Raising a lower bound with T1 and T2 operators, a few at a time: two C–H σ bonds of the methanethiolate ion with its C–H5 bond stretched to 2.00 Å

The methanethiolate ion (CH₃S⁻, SMILES C[S-]), with its C–H5 bond stretched from 1.10 to 2.00 Å. Bond lengths in Å: C–H3 1.10. We keep 4 electrons in 5 localized RHF/def2-SVP orbitals, and freeze the other 22. Filled in the mean field: 1 = σ(C–H3), 2 = σ(C–H5). Empty: 3 = σ*(C–H5), 4 = σ*(C–H3), 5 = outer s(H5). Outer orbitals lie beyond the valence shells.

Let a_p and b_p remove an up and a down electron from orbital p, and E_pq = a_p†a_q + b_p†b_q. Then H = Σ h_pq E_pq + ½ Σ (pq|rs) (E_pq E_rs − δ_qr E_ps) is defined by these rounded integrals, with h_pq = h_qp and (pq|rs) = (qp|rs) = (rs|pq). Any others are set to zero. That can drop small repulsion integrals. With that and the rounding, this H is only a model of the active space. Energies are in millihartree.
h11 = −1786, h22 = −1200, h33 = −1092, h44 = −909, h55 = −329, h12 = −35, h13 = −31, h14 = −96, h15 = 51, h23 = −148, h24 = −35, h25 = 143, h34 = −59, h35 = 45, h45 = 27
(11|11) = 701, (11|22) = 295, (11|33) = 398, (11|44) = 633, (11|55) = 239, (22|22) = 455, (22|33) = 409, (22|44) = 293, (22|55) = 421, (33|33) = 472, (33|44) = 399, (33|55) = 350, (44|44) = 624, (44|55) = 234, (55|55) = 450
(12|12) = 11, (13|13) = 26, (14|14) = 152, (15|15) = 7, (23|23) = 127, (24|24) = 9, (25|25) = 74, (34|34) = 22, (35|35) = 63, (45|45) = 5
(11|12) = −10, (11|13) = −6, (11|14) = 6, (11|15) = −42, (11|23) = 108, (11|24) = 25, (11|25) = −26, (11|35) = −27, (11|45) = 15, (22|12) = 16, (22|13) = 19, (22|14) = 48, (22|15) = −5, (22|23) = −51, (22|24) = −2, (22|25) = −91, (22|34) = 13, (22|35) = 71, (22|45) = 3, (33|12) = 11, (33|13) = 11, (33|14) = 91, (33|15) = −11, (33|23) = 45, (33|25) = −80, (33|35) = 22, (33|45) = 5, (44|12) = −9, (44|13) = −5, (44|15) = −34, (44|23) = 109, (44|24) = 21, (44|25) = −28, (44|34) = −4, (44|35) = −28, (44|45) = 15, (55|12) = 10, (55|13) = 14, (55|14) = 22, (55|15) = −3, (55|23) = −104, (55|24) = −5, (55|25) = −101, (55|34) = 12, (55|35) = 99, (55|45) = 3
(12|13) = 16, (12|14) = 13, (12|23) = 2, (12|24) = 5, (12|25) = −2, (12|34) = 12, (12|35) = 3, (12|45) = −4, (13|14) = 6, (13|15) = −3, (13|24) = 10, (13|25) = −2, (13|34) = 20, (13|35) = 4, (13|45) = −6, (14|15) = 3, (14|23) = 38, (14|24) = −8, (14|25) = −14, (14|34) = −3, (14|35) = −14, (14|45) = −12, (15|23) = −6, (15|24) = −4, (15|34) = −4, (15|35) = 2, (23|24) = 8, (23|25) = 36, (23|34) = −6, (23|35) = −68, (24|25) = 3, (24|34) = 12, (24|35) = −3, (24|45) = −2, (25|34) = −2, (25|35) = −56, (25|45) = −3, (34|35) = 6, (34|45) = −5, (35|45) = 2

E₀ is the lowest energy of this finite-basis H for N↑ = 2 up and N↓ = 2 down electrons. Write u_p = a_p†a_p and d_p = b_p†b_p for the occupations. ⟨H⟩ is linear in the moments, the expectation values of normal-ordered products, which make up the reduced density matrices (RDMs). As H is real, we can take the state to be real, so that a product and its adjoint have the same moment. We also average every state over exchanging up and down, so that ⟨d1⟩ = ⟨u1⟩ and so on. Minimizing ⟨H⟩ over all values of the moments that meet a chosen set of necessary conditions is a semidefinite program, and gives a lower bound (the variational 2-RDM method, or bootstrap).

The N-representability conditions that we impose are:
- Sum rules: ⟨(N↑ − 2)X⟩ = ⟨(N↓ − 2)X⟩ = 0, where X is 1, a_p†a_q or b_p†b_q.
- The square O†O has ⟨O†O⟩ ≥ 0 for every real combination O of the operators in a chosen basis, so that their moment matrix ⟨A†B⟩ is positive semidefinite. It has a block for each way of changing N↑ and N↓, up to exchanging them: a†a (with b†b and 1), a†b, aa, ba, a†a†, a†b†, a and a†. Complete blocks give the P (pair), Q (hole pair) and G (particle–hole) conditions.

For a cubic operator O, the three-body terms cancel in the anticommutator {O†, O} = O†O + OO†, which we take as its square. So ⟨{O†, O}⟩ ≥ 0 is one more condition on the same moments (Erdahl). Cubic operators in the basis get blocks of their own, with entries ⟨{A†, B}⟩. The blocks are a†aa (with b†ba) and b†aa, which if complete give the T2 condition, and aaa and baa, which give T1. As in the T2′ condition, block a†aa can also take linear operators L′ and L″, through ⟨(O + L′)†(O + L′) + (O + L″)(O + L″)†⟩ ≥ 0. We still write this as ⟨{O†, O}⟩, counting L′ and L″ among O's terms and marking them, as in a1′ and a1″.

This H is small enough to diagonalize, so we do that first. To make a trial state, we take the main kets of the exact lowest state, and optimize and round their amplitudes. This trial state, which we don't normalize, gives an upper bound. In its kets, pq creates the singlet pair a_p†b_q† + a_q†b_p†, and pp creates a_p†b_p†.
ψ = 1000|11 22⟩ − 214|11 33⟩ − 89|22 44⟩ + 50|11 23⟩ − 32|11 55⟩ − 28|11 25⟩ − 28|11 35⟩ − 28|14 23⟩ + 20|33 44⟩ − 18|11 34⟩ − 16|22 33⟩ − 15|13 24⟩ + 11|14 33⟩ + 6|11 24⟩ − 6|14 22⟩ + 6|14 25⟩ − 6|22 34⟩ − 5|11 44⟩ − 5|12 44⟩ + 4|15 23⟩ − 4|23 44⟩ − 3|12 33⟩ − 3|12 45⟩ + 3|22 35⟩ + 3|24 33⟩ + 3|44 55⟩ − 2|11 45⟩ + 2|13 25⟩ + 2|13 45⟩ − 2|14 55⟩ − 2|15 33⟩ − 2|22 55⟩ + 2|25 44⟩ + 2|35 44⟩
Its energy is U ≈ −3707.491, and its correlation energy, counted from its first ket, is 49. The orbitals hold 1.98, 1.90, 0.10, 0.02 and 0.01 electrons, each rounded separately. By the gap we mean U minus the lower bound, and by a gain or loss a rise or fall of the lower bound. We also use E₀ to judge our progress and decide when to stop.

We start with every linear and quadratic operator in the basis. The bound is then −3708.890.

At each step we look for single operators or small groups that would rule out the current minimizer, and shortlist them, mainly by cheap estimates that use ψ. We try each candidate by solving again, and keep the one that raises the bound most per operator. Those that we show or work through are picked afterwards: the winner, and a sample that favours large gains and violations. Choices are made before rounding, and ties or very near ties are broken arbitrarily. Gains, losses and computed bounds follow from the rounded gaps, so a very small gain or loss shows as zero. Moments, matrix entries, weights and other diagnostics are each rounded from unrounded values, so they can disagree in the last digits, or show as zero when small. Numbers are computed in floating point unless they are called proved. Proved bounds are rounded outwards, and the windows between them come from the printed numbers, as do percentages. By the minimizer we mean the optimal moments, taken near their analytic centre if they aren't unique.

The dual solution is a certificate: it writes ⟨H⟩ as the bound plus nonnegative terms, such as weighted squares. A term's slack is its value in ψ, so the slacks add up to the gap and show where the bound, or ψ, falls short. In a tight certificate, an operator's square can therefore have a large weight only if the operator nearly annihilates ψ. A certificate's split into squares isn't unique, so squares that we quote in different places can come from different splits. If a square averages to −v at the minimizer, forcing it up to zero should raise the bound by about kv²/2, where k is its stiffness. A new operator often gains more than that, since it allows other squares too. One extra solve gives the stiffness of every square: 1/k = gᵀ(∇²Φ)⁻¹g, where g is the gradient of that average with respect to the independent moments, and Φ = −μ Σ log det is the interior-point solver's barrier, summed over the blocks and scalar inequalities, at the central path's point with μ = gap/200.

Step 1. The gap is 1.399. We try 12 candidates, and show 6.
Slack in each block or other part of the certificate, leaving out any that rounds to zero: a†a 0.85, a†b 0.20, aa 0.07, ba 0.21, a†b† 0.07.
(a) The minimizer has ⟨u3⟩ = 0.0494 (0.0484 in ψ) and ⟨u1d3⟩ = 0.0462 (0.0468 in ψ). For A = b3a4a1 and B = b4a4a2,
⟨{A†, A}⟩ = 1 − ⟨u1⟩ − ⟨u3⟩ − ⟨u4⟩ + ⟨u1u4⟩ + ⟨u1d3⟩ + ⟨u3d4⟩ = 0.00026
⟨{A†, B}⟩ = ⟨a1†b3†b4a2⟩ = −0.0067, ⟨{B†, B}⟩ = 1 − ⟨u2⟩ − 2⟨u4⟩ + ⟨u2u4⟩ + ⟨u2d4⟩ + ⟨u4d4⟩ = 0.055
So O = A + 0.1B has ⟨{O†, O}⟩ = −0.00053, against 0.00054 in ψ.
Adding b3a4a1 and b4a4a2 would give the enlarged matrix the lowest eigenvalue −0.00055, whose eigenvector's square has stiffness 380000, which suggests a gain of 0.057. They gain 0.068, though neither helps alone.
(b) The minimizer has ⟨a1†b3†b4a2⟩ = −0.0067 (−0.0041 in ψ; coefficient 48 in ⟨H⟩) and ⟨u1u4⟩ = 0.00030 (0.00061 in ψ). For A = b1†a4a1 and B = b2†a3a1,
⟨{A†, A}⟩ = ⟨u1⟩ + ⟨u1u4⟩ − ⟨u1d1⟩ − ⟨u1d4⟩ = 0.00018
⟨{A†, B}⟩ = −⟨a1†b3†b4a2⟩ = 0.0067, ⟨{B†, B}⟩ = ⟨u2⟩ + ⟨u1u3⟩ − ⟨u1d2⟩ − ⟨u2d3⟩ = 0.050
So O = A − 0.1B has ⟨{O†, O}⟩ = −0.00066, against 0.00020 in ψ.
Adding b1†a4a1 and b2†a3a1 would give eigenvalue −0.00069 and stiffness 470000, so we expect 0.11. They gain 0.112, though neither helps alone.
(c) For A = b2†a4a1 and B = b1†a4a2,
⟨{A†, A}⟩ = ⟨u2⟩ + ⟨u1u4⟩ − ⟨u1d2⟩ − ⟨u2d4⟩ = 0.00000
⟨{A†, B}⟩ = −⟨a1†b1†b2a2⟩ = −0.0052, ⟨{B†, B}⟩ = ⟨u1⟩ − ⟨u1d2⟩ − ⟨u1d4⟩ + ⟨u2u4⟩ = 0.055
So O = A + 0.1B has ⟨{O†, O}⟩ = −0.00049, against 0.00045 in ψ.
Adding b1†a4a2 and b2†a4a1 would give eigenvalue −0.00049 and stiffness 410000, so we expect 0.049. They gain 0.050, though neither helps alone.
Gains from other candidates: b2†a4a1 and b3†a2a1 → 0.054; b2a4a1, b3a4a1 and b1a4a3 → 0.063; b3a4a1, b4a4a2 and b1a4a3 → 0.097.
We keep b1†a4a1 and b2†a3a1. The new certificate has b2†a3a1 in the square of b1†a4a1 − 0.11 b2†a3a1, with weight 282.

Step 2. The gap is 1.287. We try 31 candidates, and show 9.
Terms with most slack, taking at most one from each block: the square of u4 + d4 + 0.96 u1 − 1.74 + … with weight 113 has 0.26; the square of a4a1 + 0.16 a3a2 + 0.15 a5a1 − 0.12 a4a2 + … with weight 436 has 0.08; the square of b4a1 − b1a4 + 0.11 b3a2 − 0.11 b2a3 + … with weight 172 has 0.08.
(a) For A = b2†a4a1, B = b2†a3a2 and C = b1†a4a2,
⟨{A†, A}⟩ = ⟨u2⟩ + ⟨u1u4⟩ − ⟨u1d2⟩ − ⟨u2d4⟩ = 0.00002
⟨{A†, B}⟩ = ⟨a1†a4†a3a2⟩ = −0.0001, ⟨{B†, B}⟩ = ⟨u2⟩ + ⟨u2u3⟩ − ⟨u2d2⟩ − ⟨u2d3⟩ = 0.0017
⟨{A†, C}⟩ = −⟨a1†b1†b2a2⟩ = −0.0054, ⟨{B†, C}⟩ = −⟨a1†b3†b4a2⟩ = 0.006, ⟨{C†, C}⟩ = ⟨u1⟩ − ⟨u1d2⟩ − ⟨u1d4⟩ + ⟨u2u4⟩ = 0.055
So O = A − 0.3B + 0.1C has ⟨{O†, O}⟩ = −0.00066, against 0.00046 in ψ.
Adding b1†a4a2, b2†a4a1 and b2†a3a2 would give eigenvalue −0.00091 and stiffness 310000, so we expect 0.13. They gain 0.168, and separately they gain 0.000, 0.020 and 0.000.
(b) The minimizer has ⟨u3d4⟩ = 0.0030 (0.0018 in ψ) and ⟨a1†b4†b2a3⟩ = −0.0007 (−0.0003 in ψ; coefficient 40 in ⟨H⟩). For A = b2†a4a1 and B = b4†a4a3,
⟨{A†, A}⟩ = ⟨u2⟩ + ⟨u1u4⟩ − ⟨u1d2⟩ − ⟨u2d4⟩ = 0.0000
⟨{A†, B}⟩ = −⟨a1†b4†b2a3⟩ = 0.00068, ⟨{B†, B}⟩ = ⟨u4⟩ + ⟨u3u4⟩ − ⟨u3d4⟩ − ⟨u4d4⟩ = 0.0004
So O = A − 0.8B has ⟨{O†, O}⟩ = −0.00083, against 0.00061 in ψ.
Adding b2†a4a1 and b4†a4a3 would give eigenvalue −0.00072 and stiffness 330000, so we expect 0.086. They gain 0.069, and separately they gain 0.020 and 0.002.
(c) The minimizer has ⟨a1†b1†b2a2⟩ = 0.0054 (0.0037 in ψ; coefficient 22 in ⟨H⟩). For A = b2†a4a1 and B = b1†a4a2,
⟨{A†, A}⟩ = ⟨u2⟩ + ⟨u1u4⟩ − ⟨u1d2⟩ − ⟨u2d4⟩ = 0.00002
⟨{A†, B}⟩ = −⟨a1†b1†b2a2⟩ = −0.0054, ⟨{B†, B}⟩ = ⟨u1⟩ − ⟨u1d2⟩ − ⟨u1d4⟩ + ⟨u2u4⟩ = 0.055
So O = A + 0.1B has ⟨{O†, O}⟩ = −0.00051, against 0.00045 in ψ.
Adding b1†a4a2 and b2†a4a1 would give eigenvalue −0.00078 and stiffness 280000, so we expect 0.085. They gain 0.111, and separately they gain 0.000 and 0.020.
Gains from other candidates: b1†a5a1 → 0.013; b1†a3a2 → 0.034; b1†a4a2, b2†a4a1 and b4†a4a3 → 0.139; b4†a2a1 → 0.021; b4†a5a4 → 0.015; b1a4a1, b1a3a2 and b2a4a2 → 0.081.
We keep b1†a4a2, b2†a4a1 and b2†a3a2.

Step 3. The gap is 1.119. We try 30 candidates, and show 13.
(a) The minimizer has ⟨a1†b3†b4a2⟩ = −0.0065 (−0.0041 in ψ; coefficient 48 in ⟨H⟩). For A = b2†a3a2, B = b3†a5a2 and C = b1†a4a2,
⟨{A†, A}⟩ = ⟨u2⟩ + ⟨u2u3⟩ − ⟨u2d2⟩ − ⟨u2d3⟩ = 0.00148
⟨{A†, B}⟩ = −⟨a2†b5†b3a3⟩ = −0.00613, ⟨{B†, B}⟩ = ⟨u3⟩ + ⟨u2u5⟩ − ⟨u2d3⟩ − ⟨u3d5⟩ = 0.0452
⟨{A†, C}⟩ = −⟨a1†b3†b4a2⟩ = 0.00652, ⟨{B†, C}⟩ = −⟨a1†b5†b4a3⟩ = −0.0005, ⟨{C†, C}⟩ = ⟨u1⟩ − ⟨u1d2⟩ − ⟨u1d4⟩ + ⟨u2u4⟩ = 0.055
So O = A + 0.13B − 0.1C has ⟨{O†, O}⟩ = −0.000091, against 0.00035 in ψ.
Adding b3†a5a2 would give eigenvalue −0.00028 and stiffness 1100000, so we expect 0.043. It gains 0.070.
(b) The minimizer has ⟨a1†b3†b4a2⟩ = −0.0065 (−0.0041 in ψ; coefficient 48 in ⟨H⟩). For A = b2†a3a2, B = b2†a4a1, C = b1†a4a2 and D = b2†a5a3,
⟨{A†, A}⟩ = ⟨u2⟩ + ⟨u2u3⟩ − ⟨u2d2⟩ − ⟨u2d3⟩ = 0.00148
⟨{A†, B}⟩ = ⟨a1†a4†a3a2⟩ = −0.00015, ⟨{B†, B}⟩ = ⟨u2⟩ + ⟨u1u4⟩ − ⟨u1d2⟩ − ⟨u2d4⟩ = 0.00054
⟨{A†, C}⟩ = −⟨a1†b3†b4a2⟩ = 0.00652, ⟨{B†, C}⟩ = −⟨a1†b1†b2a2⟩ = −0.0036, ⟨{C†, C}⟩ = ⟨u1⟩ − ⟨u1d2⟩ − ⟨u1d4⟩ + ⟨u2u4⟩ = 0.055
⟨{A†, D}⟩ = ⟨d2a2†a5⟩ − ⟨u3a2†a5⟩ = −0.0279, ⟨{B†, D}⟩ = ⟨a1†a4†a5a3⟩ = −0.0001, ⟨{C†, D}⟩ = 0, ⟨{D†, D}⟩ = ⟨u2⟩ − ⟨u2d3⟩ − ⟨u2d5⟩ + ⟨u3u5⟩ = 0.94
So O = A − 0.5B − 0.15C + 0.03D has ⟨{O†, O}⟩ = −0.00032, against 0.00048 in ψ.
Adding b2†a5a3 would give eigenvalue −0.00029 and stiffness 1000000, so we expect 0.042. It gains 0.072.
Gains from other candidates: b1†a5a1 → 0.011; b3†a5a3 → 0.068; b4†a2a1 → 0.054; b4†a5a1 → 0.007; b4†a5a2 → 0.008; b4†a4a3 → 0.029; b4†a5a4 → 0.011; b5†a3a2 → 0.049; b5†a5a3 → 0.065; b1a3a1, b1a4a1 and b3a4a3 → 0.057; b2a4a1, b3a4a1 and b1a4a3 → 0.038.
We keep b2†a5a3, which takes two electrons from σ*(C–H5) and outer s(H5) and puts one into σ(C–H5). To see why b2†a3a2 and b2†a5a3 go together, note that (b2†a3a2)†|11 25⟩ = (b2†a5a3)†|11 22⟩. These kets have amplitudes −28 and 1000 in ψ, so they cancel in the adjoint of b2†a3a2 + 0.028 b2†a5a3. Its square averages to 0.00062 in ψ, against 0.0014 for b2†a3a2 alone. The new certificate has b2†a5a3 in the square of b2†a4a1 − 0.66 b2†a3a2 + 0.14 b1†a4a2 − 0.019 b2†a5a3 + …, with weight 342, and its cross terms with b2†a5a3 supply −8.5 of the coefficient −48 of ⟨u3a2†a5⟩ in ⟨H⟩.

Step 4. The gap is 1.047. We try 31 candidates, and show 11.
(a) The minimizer has ⟨u3⟩ = 0.0492 (0.0484 in ψ) and ⟨a1†b3†b1a3⟩ = −0.0012 (−0.0004 in ψ; coefficient 52 in ⟨H⟩). For A = b1a4a3, B = b3a4a1 and C = b2a4a1,
⟨{A†, A}⟩ = 1 − ⟨u1⟩ − ⟨u3⟩ − ⟨u4⟩ + ⟨u1d3⟩ + ⟨u1d4⟩ + ⟨u3u4⟩ = 0.0003
⟨{A†, B}⟩ = ⟨a1†b3†b1a3⟩ = −0.0012, ⟨{B†, B}⟩ = 1 − ⟨u1⟩ − ⟨u3⟩ − ⟨u4⟩ + ⟨u1u4⟩ + ⟨u1d3⟩ + ⟨u3d4⟩ = 0.0011
⟨{A†, C}⟩ = ⟨a1†b2†b1a3⟩ = −0.0007, ⟨{B†, C}⟩ = −⟨a2†a3⟩ + ⟨d1a2†a3⟩ + ⟨d4a2†a3⟩ = −0.0003, ⟨{C†, C}⟩ = 1 − ⟨u1⟩ − ⟨u2⟩ − ⟨u4⟩ + ⟨u1u4⟩ + ⟨u1d2⟩ + ⟨u2d4⟩ = 0.0009
So O = A + 0.7B + 0.5C has ⟨{O†, O}⟩ = −0.0015, against 0.00027 in ψ.
Adding b2a4a1, b3a4a1 and b1a4a3 would give eigenvalue −0.00082 and stiffness 140000, so we expect 0.047. They gain 0.039, though none of them helps alone.
(b) The minimizer has ⟨a1†b3†b1a3⟩ = −0.0012 (−0.0004 in ψ; coefficient 52 in ⟨H⟩) and ⟨u3d3⟩ = 0.0446 (0.0438 in ψ). For A = b1†a2a1, B = b3†a3a2 and C = b2†a5a3,
⟨{A†, A}⟩ = ⟨u1⟩ + ⟨u1u2⟩ − ⟨u1d1⟩ − ⟨u1d2⟩ = 0.0002
⟨{A†, B}⟩ = ⟨a1†b3†b1a3⟩ = −0.00118, ⟨{B†, B}⟩ = ⟨u3⟩ + ⟨u2u3⟩ − ⟨u2d3⟩ − ⟨u3d3⟩ = 0.0019
⟨{A†, C}⟩ = 0, ⟨{B†, C}⟩ = ⟨a2†b2†b5a3⟩ = −0.026, ⟨{C†, C}⟩ = ⟨u2⟩ − ⟨u2d3⟩ − ⟨u2d5⟩ + ⟨u3u5⟩ = 0.94
So O = A + 0.7B + 0.02C has ⟨{O†, O}⟩ = −0.00087, against 0.00043 in ψ.
Adding b1†a2a1 and b3†a3a2 would give eigenvalue −0.00090 and stiffness 140000, so we expect 0.057. They gain 0.073, and separately they gain 0.007 and 0.030.
Gains from other candidates: b1†a2a1, b1†a3a1 and b3†a3a2 → 0.078; b1†a4a3 → 0.018; b2†a4a2 → 0.007; b3†a2a1 → 0.051; b3†a3a1 → 0.005; b4†a2a1 → 0.059; b4†a5a4 → 0.005; b5†a5a4 → 0.008; b3a4a1 and b1a4a3 → 0.014.
We keep b4†a2a1, which takes two electrons from σ(C–H3) and σ(C–H5) and puts one into σ*(C–H3). The new certificate has b4†a2a1 in the square of b2†a4a1 + 0.96 b1†a4a1 + 0.82 b2†a3a2 + 0.03 b4†a2a1 + …, with weight 77.

Step 5. The gap is 0.988. We try 31 candidates, and show 5.
Gains from some candidates: b1†a2a1, b1†a3a1 and b3†a3a2 → 0.080; b1†a2a1, b3†a4a1 and b3†a3a2 → 0.092; b1†a2a1 and b3†a3a2 → 0.058; b4†a4a3 → 0.022; b2a4a1, b3a4a1 and b1a4a3 → 0.024.
A larger group can help where its members can't. So when progress is slow, we may also add many of a block's operators at once, and repeatedly drop those that the certificate needs least. Of the groups along the way that are small enough for one step (never over 14) and keep over 15% of the gain that the pruning starts with, we take the one that gains most per operator. Blocks that are hardly violated or lack fewer than four operators are left out. A dash means that the operators added gain too little to be worth pruning, or that pruning left no such group. In block a†aa the pruning starts from only 64 of the missing operators.
block | lowest eigenvalue if complete | missing operators | gain from all | group left by pruning | its gain | per operator
a†aa | −0.0033 | 185 | 0.951 | u1a3, a2†a3a1, a2†a4a1, a3†a4a1, b1†b4a1, d1a3, d1a4, b2†b3a1, b2†b4a1, b3†b1a4, d4a3, a3′, a3″, a4″ | 0.029 | 0.0021
b†aa | −0.0017 | 43 | 0.845 | b1†a2a1, b1†a4a3, b1†a5a4, b2†a4a3, b2†a5a4, b3†a4a1, b3†a4a2, b4†a3a1, b4†a4a1, b4†a5a1, b4†a4a2, b4†a4a3 | 0.383 | 0.032
baa | −0.0016 | 50 | 0.757 | b1a2a1, b4a2a1, b1a3a1, b1a4a1, b2a4a1, b3a4a1, b1a5a1, b2a3a2, b1a4a2, b3a4a3, b4a4a3, b2a5a3, b5a5a3, b4a5a4 | 0.270 | 0.019
We keep b1†a2a1, b1†a4a3, b1†a5a4, b2†a4a3, b2†a5a4, b3†a4a1, b3†a4a2, b4†a3a1, b4†a4a1, b4†a5a1, b4†a4a2 and b4†a4a3.

Step 6. The gap is 0.605. We try 30 candidates, and show 7.
Slack by part: a†a 0.28, a†b 0.06, aa 0.02, ba 0.10, a†b† 0.03, b†aa 0.12.
Terms with most slack: the square of a2†a3 + b2†b3 + 0.93 a1†a4 + 0.93 b1†b4 + … with weight 110 has 0.09; the square of b2†a4a1 + 0.76 b4†a4a2 − 0.67 b4†a4a1 − 0.62 b4†a5a1 + … with weight 187 has 0.05; the square of a2†b5 − 0.76 a3†b5 − 0.72 a1†b4 + 0.72 a3†b3 + … with weight 40 has 0.033.
(a) The minimizer has ⟨u3⟩ = 0.0490 (0.0484 in ψ) and ⟨a1†b3†b1a3⟩ = −0.0010 (−0.0004 in ψ; coefficient 52 in ⟨H⟩). For A = b1a4a3 and B = b3a4a1,
⟨{A†, A}⟩ = 1 − ⟨u1⟩ − ⟨u3⟩ − ⟨u4⟩ + ⟨u1d3⟩ + ⟨u1d4⟩ + ⟨u3u4⟩ = 0.00048
⟨{A†, B}⟩ = ⟨a1†b3†b1a3⟩ = −0.00101, ⟨{B†, B}⟩ = 1 − ⟨u1⟩ − ⟨u3⟩ − ⟨u4⟩ + ⟨u1u4⟩ + ⟨u1d3⟩ + ⟨u3d4⟩ = 0.0011
So O = A + 0.8B has ⟨{O†, O}⟩ = −0.00043, against 0.00053 in ψ.
Adding b3a4a1 and b1a4a3 would give eigenvalue −0.00028 and stiffness 200000, so we expect 0.008. They gain 0.008, though neither helps alone.
(b) The minimizer has ⟨u3⟩ = 0.0490 (0.0484 in ψ) and ⟨a1†b3†b1a3⟩ = −0.0010 (−0.0004 in ψ; coefficient 52 in ⟨H⟩). For A = b1a4a3, B = b3a4a1 and C = b2a4a1,
⟨{A†, A}⟩ = 1 − ⟨u1⟩ − ⟨u3⟩ − ⟨u4⟩ + ⟨u1d3⟩ + ⟨u1d4⟩ + ⟨u3u4⟩ = 0.00048
⟨{A†, B}⟩ = ⟨a1†b3†b1a3⟩ = −0.00101, ⟨{B†, B}⟩ = 1 − ⟨u1⟩ − ⟨u3⟩ − ⟨u4⟩ + ⟨u1u4⟩ + ⟨u1d3⟩ + ⟨u3d4⟩ = 0.0011
⟨{A†, C}⟩ = ⟨a1†b2†b1a3⟩ = −0.0003, ⟨{B†, C}⟩ = −⟨a2†a3⟩ + ⟨d1a2†a3⟩ + ⟨d4a2†a3⟩ = −0.0001, ⟨{C†, C}⟩ = 1 − ⟨u1⟩ − ⟨u2⟩ − ⟨u4⟩ + ⟨u1u4⟩ + ⟨u1d2⟩ + ⟨u2d4⟩ = 0.0009
So O = A + 0.7B + 0.3C has ⟨{O†, O}⟩ = −0.00054, against 0.00032 in ψ.
Adding b2a4a1, b3a4a1 and b1a4a3 would give eigenvalue −0.00036 and stiffness 210000, so we expect 0.014. They gain 0.012, though none of them helps alone.
Gains from other candidates: b1†a3a1 → 0.022; b3†a3a1 → 0.030; b3†a3a2 → 0.061; b5†a2a1 → 0.006; b5†a3a2 → 0.020.
We keep b3†a3a2, which takes two electrons from σ(C–H5) and σ*(C–H5) and puts one into σ*(C–H5). Note that (b3†a3a2)†|11 35⟩ = (b2†a5a3)†|11 22⟩. These kets have amplitudes −28 and 1000 in ψ, so they cancel in the adjoint of b3†a3a2 + 0.028 b2†a5a3. Its square averages to 0.00078 in ψ, against 0.0015 for b3†a3a2 alone. The new certificate has b3†a3a2 in the square of b3†a3a2 − 0.49 b2†a4a1 − 0.29 b4†a4a1 + 0.18 b2†a3a2 + …, with weight 159, and its cross terms with b3†a3a2 supply −56 of the coefficient −204 of ⟨d2a2†a3⟩ in ⟨H⟩.

Step 7. The gap is 0.544. We try 30 candidates, and show 7.
add | lowest eigenvector of the enlarged matrix | eigenvalue −v | eigenvector's square in ψ | k | kv²/2 | gain
b1†a5a3 | 0.7 b1†a2a1 − 0.4 b4†a5a1 − 0.4 b3†a3a2 + 0.008 b1†a5a3 + … | −0.000062 | 0.000055 | 5000000 | 0.010 | 0.019
b2†a2a1 | 0.6 b1†a2a1 − 0.5 b3†a3a2 + 0.4 b2†a4a1 + 0.3 b2†a2a1 + … | −0.00013 | 0.00017 | 420000 | 0.004 | 0.009
b2†a4a2 | 0.6 b2†a4a2 + 0.5 b3†a4a1 − 0.5 b4†a4a1 − 0.3 b1†a4a1 + … | −0.00036 | 0.00023 | 100000 | 0.006 | 0.012
b3†a3a1 | 0.6 b1†a2a1 + 0.5 b3†a3a1 + 0.3 b2†a3a2 − 0.3 b2†a4a1 + … | −0.00033 | 0.00020 | 180000 | 0.010 | 0.020
b3†a5a4 | 0.7 b4†a4a1 + 0.5 b3†a4a1 − 0.4 b2†a4a1 − 0.05 b3†a5a4 + … | −0.00011 | 0.000077 | 3200000 | 0.019 | 0.035
b5†a2a1 | 0.6 b3†a4a1 + 0.5 b2†a4a1 + 0.4 b1†a4a1 + 0.005 b5†a2a1 + … | −0.000020 | 0.000061 | 16000000 | 0.003 | 0.006
b5†a5a4 | 0.6 b4†a4a1 + 0.5 b3†a4a1 − 0.5 b5†a5a4 − 0.4 b2†a4a1 + … | −0.00019 | 0.00011 | 1400000 | 0.025 | 0.044
We keep b5†a5a4, which takes two electrons from σ*(C–H3) and outer s(H5) and puts one into outer s(H5). Note that (b5†a5a4)†|11 25⟩ = (b2†a5a4)†|11 22⟩. These kets have amplitudes −28 and 1000 in ψ, so they cancel in the adjoint of b5†a5a4 + 0.028 b2†a5a4. Its square averages to 0.00077 in ψ, against 0.0016 for b5†a5a4 alone. The new certificate has b5†a5a4 in the square of b3†a4a1 − 0.91 b2†a4a1 + 0.45 b4†a4a1 − 0.34 b5†a5a4 + …, with weight 253.

Step 8. The gap is 0.500. We try 30 candidates, and show 6.
For A = b2†a4a1, B = b1†a4a1, C = b1†a4a2 and D = b3†a2a1,
⟨{A†, A}⟩ = ⟨u2⟩ + ⟨u1u4⟩ − ⟨u1d2⟩ − ⟨u2d4⟩ = 0.000504
⟨{A†, B}⟩ = ⟨a1†a2⟩ − ⟨d1a1†a2⟩ − ⟨d4a1†a2⟩ = 0.000132, ⟨{B†, B}⟩ = ⟨u1⟩ + ⟨u1u4⟩ − ⟨u1d1⟩ − ⟨u1d4⟩ = 0.00101
⟨{A†, C}⟩ = −⟨a1†b1†b2a2⟩ = −0.00345, ⟨{B†, C}⟩ = −⟨d1a1†a2⟩ + ⟨u4a1†a2⟩ = −0.0005, ⟨{C†, C}⟩ = ⟨u1⟩ − ⟨u1d2⟩ − ⟨u1d4⟩ + ⟨u2u4⟩ = 0.0561
⟨{A†, D}⟩ = −⟨a2†b2†b4a3⟩ = 0.01666, ⟨{B†, D}⟩ = −⟨a1†b2†b4a3⟩ = 0.0166, ⟨{C†, D}⟩ = ⟨a1†b1†b4a3⟩ = −0.007, ⟨{D†, D}⟩ = ⟨u3⟩ + ⟨u1u2⟩ − ⟨u1d3⟩ − ⟨u2d3⟩ = 0.938
So O = A + 0.2B + 0.06C − 0.02D has ⟨{O†, O}⟩ = −0.000034, against 0.000073 in ψ.
Adding b3†a2a1 would give eigenvalue −0.000089 and stiffness 5100000, so we expect 0.020. It gains 0.025.
Gains from other candidates: b1†a5a1 → 0.008; b1†a3a2 → 0.010; b2†a5a1 → 0.005; b2†a4a2 → 0.009; b3†a5a2 → 0.023.
We keep b3†a2a1, which takes two electrons from σ(C–H3) and σ(C–H5) and puts one into σ*(C–H5). Note that b2†a4a1|11 34⟩ = −b3†a2a1|11 22⟩. These kets have amplitudes −18 and 1000 in ψ, so they cancel in b2†a4a1 − 0.018 b3†a2a1. Its square averages to 0.00033 in ψ, against 0.00063 for b2†a4a1 alone.

Step 9. The gap is 0.475. We try 29 candidates, and show 10.
The minimizer has ⟨d1a2†a5⟩ = −0.0274 (−0.0268 in ψ; coefficient −104 in ⟨H⟩). For A = b2†a4a1, B = b5†a4a1, C = b1†a4a2 and D = b3†a2a1,
⟨{A†, A}⟩ = ⟨u2⟩ + ⟨u1u4⟩ − ⟨u1d2⟩ − ⟨u2d4⟩ = 0.000561
⟨{A†, B}⟩ = ⟨a2†a5⟩ − ⟨d1a2†a5⟩ − ⟨d4a2†a5⟩ = 0.000223, ⟨{B†, B}⟩ = ⟨u5⟩ + ⟨u1u4⟩ − ⟨u1d5⟩ − ⟨u4d5⟩ = 0.00045
⟨{A†, C}⟩ = −⟨a1†b1†b2a2⟩ = −0.00346, ⟨{B†, C}⟩ = −⟨a1†b1†b5a2⟩ = 0.00034, ⟨{C†, C}⟩ = ⟨u1⟩ − ⟨u1d2⟩ − ⟨u1d4⟩ + ⟨u2u4⟩ = 0.056
⟨{A†, D}⟩ = −⟨a2†b2†b4a3⟩ = 0.01625, ⟨{B†, D}⟩ = −⟨a2†b5†b3a4⟩ = −0.0004, ⟨{C†, D}⟩ = ⟨a1†b1†b4a3⟩ = −0.007, ⟨{D†, D}⟩ = ⟨u3⟩ + ⟨u1u2⟩ − ⟨u1d3⟩ − ⟨u2d3⟩ = 0.938
So O = A − 0.5B + 0.06C − 0.02D has ⟨{O†, O}⟩ = −0.000050, against 0.00020 in ψ.
Adding b5†a4a1 would give eigenvalue −0.00019 and stiffness 890000, so we expect 0.016. It gains 0.022.
Gains from other candidates: b1†a3a1 → 0.020; b1†a5a1 → 0.006; b2†a5a1 → 0.005; b2†a4a2 → 0.012; b3†a5a2 → 0.018; b3†a4a3 → 0.018; b5†a2a1 → 0.006; b5†a3a2 → 0.019; b5†a4a2 → 0.016.
We keep b5†a4a1, which takes two electrons from σ(C–H3) and σ*(C–H3) and puts one into outer s(H5). Since b5†a4a1 takes an electron from the nearly empty σ*(C–H3), and its adjoint takes an electron from the nearly empty outer s(H5), both nearly annihilate ψ, and its square averages to only 0.0006 there. The new certificate has b5†a4a1 in the square of b2†a4a1 − 0.98 b3†a3a2 − 0.7 b4†a4a1 − 0.56 b5†a4a1 − 0.53 b3†a4a1 + …, with weight 83, and its cross terms with b5†a4a1 supply −50 of the coefficient −108 of ⟨d1a3†a5⟩ in ⟨H⟩.

Step 10. The gap is 0.453. We try 30 candidates.
Slack by part: a†a 0.207, a†b 0.032, aa 0.018, ba 0.076, a†b† 0.026, b†aa 0.094.
Terms with most slack: the square of a1†a4 + b1†b4 + 0.83 a2†a3 + 0.83 b2†b3 + … with weight 146 has 0.09; the square of b4†a4a1 − 0.93 b4†a4a2 + 0.65 b4†a5a1 − 0.45 b2†a4a1 + … with weight 158 has 0.037.
As a check, we then solve for each operator not yet in block b†aa, with these gains: b1†a3a1 → 0.024; b1†a5a1 → 0.006; b1†a3a2 → 0.007; b1†a5a2 → 0.002; b1†a5a3 → 0.008; b2†a2a1 → 0.007; b2†a5a1 → 0.005; b2†a4a2 → 0.012; b2†a5a2 → 0.005; b3†a3a1 → 0.018; b3†a5a1 → 0.002; b3†a5a2 → 0.018; b3†a4a3 → 0.022; b3†a5a3 → 0.017; b3†a5a4 → 0.015; b4†a3a2 → 0.003; b4†a5a2 → 0.005; b4†a5a3 → 0.001; b4†a5a4 → 0.013; b5†a2a1 → 0.007; b5†a3a1 → 0.018; b5†a5a1 → 0.005; b5†a3a2 → 0.012; b5†a4a2 → 0.014; b5†a5a2 → 0.006; b5†a4a3 → 0.007; b5†a5a3 → 0.011.
The best of these is also the best of our candidates. We keep b1†a3a1, which takes two electrons from σ(C–H3) and σ*(C–H5) and puts one into σ(C–H3). The new certificate has b1†a3a1 in the square of b3†a4a1 + 0.7 b4†a4a3 − 0.67 b1†a3a1 + 0.41 b1†a2a1 + …, with weight 161, and its cross terms with b1†a3a1 supply 88 of the coefficient 432 of ⟨d1a2†a3⟩ in ⟨H⟩.

Step 11. The gap is 0.429. We try 28 candidates, and show 7.
add | eigenvector | −v | in ψ | k | kv²/2 | gain
b1†a5a1 | 0.6 b2†a4a1 − 0.5 b3†a3a2 − 0.4 b1†a2a1 + 0.1 b1†a5a1 + … | −0.000019 | 0.000040 | 9400000 | 0.002 | 0.005
b2†a4a2 | 0.5 b3†a4a1 + 0.4 b2†a4a2 − 0.4 b4†a4a1 + 0.3 b4†a4a2 + … | −0.00012 | 0.000083 | 240000 | 0.002 | 0.005
b3†a3a1, b5†a3a1 | 0.7 b3†a3a1 + 0.3 b1†a3a1 + 0.3 b1†a2a1 + 0.3 b3†a4a2 + … | −0.00048 | 0.000044 | 150000 | 0.017 | 0.040
b3†a3a1 | 0.5 b3†a3a1 + 0.5 b1†a2a1 + 0.4 b5†a4a1 + 0.3 b1†a3a1 + … | −0.00028 | 0.00014 | 250000 | 0.010 | 0.020
b3†a5a2 | 0.6 b3†a5a2 − 0.5 b1†a2a1 − 0.4 b3†a3a2 − 0.3 b4†a4a2 + … | −0.00016 | 0.00010 | 800000 | 0.010 | 0.016
b3†a4a3 | 0.6 b3†a4a3 + 0.5 b2†a4a1 − 0.4 b5†a5a4 + 0.3 b3†a4a1 + … | −0.00032 | 0.000060 | 320000 | 0.016 | 0.020
b5†a2a1 | 0.5 b2†a4a1 − 0.5 b5†a4a1 − 0.4 b1†a4a1 − 0.008 b5†a2a1 + … | −0.000039 | 0.00011 | 5200000 | 0.004 | 0.009
We keep b3†a3a1 and b5†a3a1.

In tables, O combines the new operators, and perhaps some already in the basis, so that its square has a negative average at the minimizer.

Steps 12 to 18, showing only what we keep:
step | gap | add | O | ⟨{O†, O}⟩ | in ψ | gain
12 | 0.389 | b2†a2a1 | (no short one found with round coefficients and a sizeable violation) | – | – | 0.025
13 | 0.364 | b5†a2a1 | b2†a4a1 + 0.8 b2†a2a1 + 0.1 b2†a3a1 + 0.06 b1†a4a2 − 0.05 b3†a4a2 − 0.03 b5†a2a1 | −0.000057 | 0.00019 | 0.037
14 | 0.327 | b3†a5a3 | (no short one found with round coefficients and a sizeable violation) | – | – | 0.018
15 | 0.309 | b3†a5a2 | (no short one found with round coefficients and a sizeable violation) | – | – | 0.018
16 | 0.291 | b3†a5a4, b5†a4a3 | (no short one found with round coefficients and a sizeable violation) | – | – | 0.025
17 | 0.266 | b1†a3a2 | (no short one found with round coefficients and a sizeable violation) | – | – | 0.012
18 | 0.254 | b5†a5a1, b5†a3a2, b5†a4a2 | (no short one found with round coefficients and a sizeable violation) | – | – | 0.031

At step 1 we also tried adding many operators at once and pruning them, but got no better small group. With 36 operators added, the bound is −3707.714 and the gap is 0.223. We stop here to keep the program small.

To judge what completing one block would gain, we can add up kv²/2 over the negative eigenvectors that it would have at the last minimizer:
block | lowest eigenvalue | Σ kv²/2 | gain
a†aa | −0.00063 | 0.34 | 0.186
b†aa | −0.00012 | 0.043 | 0.080
aaa | 0 | 0 | 0.000
baa | −0.00022 | 0.12 | 0.075
Completing every cubic block would leave a gap of 0.037.

To see which of the first 17 choices still matter, we take each out of the final basis in turn:
operators | gain when added | loss if removed now
b1†a4a1, b2†a3a1 | 0.112 | 0.057
b1†a4a2, b2†a4a1, b2†a3a2 | 0.168 | 0.127
b2†a5a3 | 0.072 | 0.013
b4†a2a1 | 0.059 | 0.024
b1†a2a1, b1†a4a3, b1†a5a4, b2†a4a3, b2†a5a4, b3†a4a1, b3†a4a2, b4†a3a1, b4†a4a1, b4†a5a1, b4†a4a2, b4†a4a3 | 0.383 | 0.520
b3†a3a2 | 0.061 | 0.020
b5†a5a4 | 0.044 | 0.004
b3†a2a1 | 0.025 | 0.082
b5†a4a1 | 0.022 | 0.021
b1†a3a1 | 0.024 | 0.013
b3†a3a1, b5†a3a1 | 0.040 | 0.059
b2†a2a1 | 0.025 | 0.041
b5†a2a1 | 0.037 | 0.012
b3†a5a3 | 0.018 | 0.013
b3†a5a2 | 0.018 | 0.014
b3†a5a4, b5†a4a3 | 0.025 | 0.026
b1†a3a2 | 0.012 | 0.014

Call an orbital full if it holds over 1.5 electrons in ψ, empty if under 0.5, and otherwise half-full. This is what the bound loses when a whole class of operators is taken out of the basis, leaving aside the constant and any linear operators:
takes electrons from | puts them into | operators | loss
full, full | full | 2 | 0.078
empty, full | full | 7 | 0.287
empty, empty | full | 5 | 0.271
full, full | empty | 3 | 0.129
empty, full | empty | 14 | 0.541
empty, empty | empty | 5 | 0.083

The sum-of-squares certificate for the conditions that we chose, rounded to rational numbers and verified in exact arithmetic, proves E₀ ≥ −3707.714. These are some of its main squares:
weight | operator | slack
641 | b2†a4a1 − 0.36 b3†a4a1 − 0.28 b1†a3a1 + 0.16 b5†a5a4 + … | 0.013
345 | b4†a4a1 + 0.28 b1†a4a1 − 0.19 b3†a4a2 + 0.13 b3†a5a2 + … | 0.004
304 | b3†a4a1 + 0.51 b4†a4a2 − 0.43 b4†a5a1 + 0.29 b5†a3a2 + … | 0.009
258 | b4†a4a3 + 0.73 b3†a5a2 − 0.54 b1†a3a1 − 0.27 b3†a5a3 + … | 0.011
179 | b2†a2a1 − 0.51 b3†a3a1 − 0.38 b5†a4a3 − 0.28 b3†a4a2 + … | 0.011
131 | b3†a3a1 + 0.52 b5†a5a1 − 0.38 b4†a4a2 + 0.35 b1†a2a1 + … | 0.004
Since b5†a4a3 takes an electron from the nearly empty σ*(C–H3), and its adjoint takes an electron from the nearly empty outer s(H5), both nearly annihilate ψ, and its square averages to only 0.0024 there.

With the trial state, we have proved −3707.714 ≤ E₀ ≤ −3707.490, a window of 0.224, or 0.46% of ψ's correlation energy. Our earlier diagonalization gave E₀ ≈ −3707.521, so the lower bound is off by 0.193 and the upper by 0.031.